The Neumann gap of a polyomino of 25 squares

· · · · A · · B ·
· · · C D E F G H
· · · · I J K · L
M N O P Q R S · ·
T · · · U · · · ·
V · · W X · · · ·
· · · · Y · · · ·

With ∂ψ/∂n = 0 on the boundary of these 25 unit squares, the continuum −∇² has λ₁ = 0. Bound λ₂. Where is its eigenfunction steepest?

Bounds are rounded outwards (lower ones down, upper ones up). Widths come from the printed bounds.

Let m be the mean of ψ on a square. Over adjacent pairs, Σ(m − m′)² ≤ ∫|∇ψ|², and the variance within the squares is at most ∫|∇ψ|²/π². Adding the variances between and within them gives 1/λ₂ ≤ 1/a + 1/π², where a is the gap of the squares' graph Laplacian.

Dropping EJ, FK, JR and KS leaves a tree. Join every pair of squares by its path. By Cauchy–Schwarz, 25/a is at most the largest total length of the paths through one link.

link | smaller side | sizes | each side's summed distances to it | total length
IQ | ABCDEFGHIJKL | 12, 13 | 33, 33 | 12×13 + 13×33 + 12×33 = 981
DI | ABCDEFGHL | 9, 16 | 21, 49 | 9×16 + 16×21 + 9×49 = 921
DE | BEFGHL | 6, 19 | 13, 67 | 6×19 + 19×13 + 6×67 = 763
PQ | MNOPTV | 6, 19 | 15, 57 | 6×19 + 19×15 + 6×57 = 741
EF | BFGHL | 5, 20 | 8, 86 | 5×20 + 20×8 + 5×86 = 690
OP | MNOTV | 5, 20 | 10, 76 | 5×20 + 20×10 + 5×76 = 680
NO | MNTV | 4, 21 | 6, 96 | 4×21 + 21×6 + 4×96 = 594
FG | BGHL | 4, 21 | 4, 106 | 4×21 + 21×4 + 4×106 = 592
MN | MTV | 3, 22 | 3, 117 | 3×22 + 22×3 + 3×117 = 483
QU | UWXY | 4, 21 | 5, 69 | 4×21 + 21×5 + 4×69 = 465
UX | WXY | 3, 22 | 2, 90 | 3×22 + 22×2 + 3×90 = 380
MT | TV | 2, 23 | 1, 139 | 2×23 + 23×1 + 2×139 = 347
GH | HL | 2, 23 | 1, 128 | 2×23 + 23×1 + 2×128 = 325
IJ | JK | 2, 23 | 1, 76 | 2×23 + 23×1 + 2×76 = 221
QR | RS | 2, 23 | 1, 75 | 2×23 + 23×1 + 2×75 = 219
TV | V | 1, 24 | 0, 162 | 24 + 162 = 186
HL | L | 1, 24 | 0, 151 | 24 + 151 = 175
BG | B | 1, 24 | 0, 130 | 24 + 130 = 154
WX | W | 1, 24 | 0, 113 | 24 + 113 = 137
XY | Y | 1, 24 | 0, 113 | 24 + 113 = 137
JK | K | 1, 24 | 0, 99 | 24 + 99 = 123
RS | S | 1, 24 | 0, 98 | 24 + 98 = 122
AD | A | 1, 24 | 0, 85 | 24 + 85 = 109
CD | C | 1, 24 | 0, 85 | 24 + 85 = 109

So a ≥ 25/981 and λ₂ ≥ 0.0254. The full Laplacian has the diagonal (1, 1, 1, 4, 3, 3, 3, 2, 3, 4, 3, 1, 2, 2, 2, 2, 4, 3, 2, 2, 2, 1, 1, 3, 1). With 0.06 taken off it, the pivots are 0.940, 0.940, 0.940, 1.81, 2.39, 2.52, 1.48, 1.26, 2.23, 2.68, 1.73, 0.100, 1.94, 1.42, 1.24, 1.13, 2.32, 1.40, −0.965, 1.07, 2.06, 0.00074, 0.940, 1.10, 0.030. Only S's is negative, so a > 0.06 and λ₂ ≥ 0.0596. From above, try a bilinear ψ with these corner values:

  ·   ·   ·   ·  −5  −5   ·  −9  −9   ·
  ·   ·   ·  −5  −5  −5  −6  −8  −9 −10
  ·   ·   ·  −5  −4  −5  −6  −7 −10 −10
 20  18  13   7   0  −3  −5  −5 −10 −10
 20  19  13   7   1  −2  −4  −5   ·   ·
 22  22   ·  −1  −1  −1   ·   ·   ·   ·
 23  23   ·  −1  −1  −1   ·   ·   ·   ·
  ·   ·   ·   ·  −1  −1   ·   ·   ·   ·

Summed from A to Y, ∫|∇ψ|² = (0 + 4 + 4 + 4 + 6 + 16 + 28 + 4 + 82 + 28 + 16 + 0 + 16 + 184 + 216 + 256 + 60 + 30 + 4 + 40 + 24 + 6 + 0 + 0 + 0)/6 = 514/3, ∫ψ² = (900 + 2758 + 814 + 814 + 1092 + 1648 + 2614 + 3424 + 364 + 826 + 1198 + 3600 + 13348 + 9022 + 3708 + 634 + 66 + 456 + 814 + 15520 + 30 + 18228 + 36 + 36 + 36)/36 = 40993/18 and ∫ψ = 7/4. Without its mean, ψ gives λ₂ ≤ 0.0753. On triangles of diameter h, Crouzeix–Raviart elements with Liu's correction, and conforming linear ones, give these lower and upper bounds:

h | edges | lower | upper | width/upper | time
1 | 172 | 0.0634 | 0.0743 | 15% | 20 ms
1/2 | 644 | 0.0664 | 0.0708 | 6.2% | 30 ms
1/4 | 2488 | 0.0677 | 0.0695 | 2.6% | 60 ms
1/8 | 9776 | 0.06820 | 0.06889 | 1.0% | 0.5 s (also bounding λ₃ to λ₆)

As the last mesh also gives λ₃ ≥ 0.130, the level is simple. An accurate trial state spends these percentages of its kinetic energy in each square, uncertified:

 ·  ·  ·  · <1  ·  · <1  ·
 ·  ·  · <1  1  1  3  2 <1
 ·  ·  ·  ·  6  2  2  · <1
 4 15 21 25  9  3  1  ·  ·
 4  ·  ·  ·  1  ·  ·  ·  ·
<1  ·  · <1 <1  ·  ·  ·  ·
 ·  ·  ·  · <1  ·  ·  ·  ·

N, O and P take 61% of it, on 12% of the area.